Temple and Schur bounds for Cr₃Mn as a three-armed star

Site 1 is Mn²⁺ (s = 5/2); sites 2, 3, 4 are Cr³⁺ (s = 3/2). H = Σ J Sᵢ·Sⱼ over 3 bonds (model values, cm⁻¹):
J = 12 on 1–3, 1–4
J = 8 on 1–2
Bound E(S), the lowest energy of total spin S, and find the ground state's spin.

Bounds are rounded outwards (lower ones down, upper ones up), and the squared elements w and the terms of Schur's sum are rounded up. Errors and differences come from the printed numbers.

With S(…) summing spins, H is H₀ = 12 S₁·S(2,3,4) plus V = −4 S₁·S₂. If S(2,4) and S(2,3,4) have spins a and b, H₀ has Kambe's levels ε = −6 b(b+1) + 6 S(S+1) − 52.5. Also −4 S₁·S₂ ≥ −4×(5/2)×(3/2) = −15.

By Weyl, a sector's nth level is at least its nth ε − 15; ρ is this bound for n = 2. Its first Kambe state has ⟨H⟩ = η ≥ E, where each bond of V adds J × projection factors × the dot product of the groups it joins. V's squared elements w to other states follow from 6j symbols, and only nonzero ones are listed. Temple gives E ≥ η − Σw/(ρ − η) if η < ρ. The Schur complement gives E ≥ L if L < ρ and Σ w/(ε − 15 − L) ≤ η − L.

S = 2, 12 multiplets: (a, b) = (3, 9/2) at ε = −165, (2, 7/2) at −111, (3, 7/2) at −111, (1, 5/2) at −69, …
  η = −165 − 4×(1/3)×(−55/4) = −440/3, between −146.6667 and −146.6666, and ρ = −126.
  To (2, 7/2) at −111: w = 4²×25/24 < 16.67
  To (3, 7/2) at −111: w = 4²×25/72 < 5.556
  Temple: E ≥ −146.6667 − 22.226/20.6666 ≥ −147.743.
  Schur: L = −147.692 works, as 16.67/21.692 + 5.556/21.692 ≤ 0.7685 + 0.2562 = 1.0247 ≤ 1.0253.

S = 1, 9 multiplets: (a, b) = (2, 7/2) at ε = −135, (3, 7/2) at −135, (1, 5/2) at −93, (2, 5/2) at −93, …
  η = −135 − 4×(2/7)×(−45/4) = −855/7, between −122.1429 and −122.1428. The lowest ε is degenerate, so Weyl's E ≥ −150 stands.

S = 3, 12 multiplets: (a, b) = (3, 9/2) at ε = −129, (2, 7/2) at −75, (3, 7/2) at −75, (1, 5/2) at −33, …
  η = −129 − 4×(1/3)×(−43/4) = −344/3, between −114.66667 and −114.66666, and ρ = −90.
  To (2, 7/2) at −75: w = 4²×55/24 < 36.667
  To (3, 7/2) at −75: w = 4²×55/72 < 12.223
  Temple: E ≥ −114.66667 − 48.89/24.66666 ≥ −116.649.
  Schur: L = −116.511 works, as 36.667/26.511 + 12.223/26.511 ≤ 1.38309 + 0.46106 = 1.84415 ≤ 1.84433.

Diagonalization certifies −147.17022 ≤ E(2) ≤ −147.17021. Errors from that upper end, relative to η − E ≈ −146.6666 + 147.17021 = 0.50361, with Schur and Ritz keeping the lowest Kambe states exactly:
  Weyl: ≥ −180 (6519%)
  Temple: ≥ −147.743 (114%)
  1 state: ≥ −147.692 (104%), ≤ −146.6666 (100%)
  3 states: ≥ −147.1725 (0.45%), ≤ −147.1608 (1.9%)
  6 states: ≥ −147.17023 (<0.01%), ≤ −147.17010 (0.022%)
Second-order perturbation theory, −146.6666 − 16.67/54 − 5.556/54 ≈ −147.078, is too high by 18% of η − E.

For other spins Weyl gives E(0) ≥ −120 from (1, 5/2), E(4) ≥ −96 from (3, 9/2), E(5) ≥ −36 from (3, 9/2), and no less for the rest. That leaves S = 1 and 2 open. With every sector diagonalized, E(2) ≤ −147.17021 and any other spin has E ≥ −125.0462, so 2 is lowest, by at least 22.12401 cm⁻¹.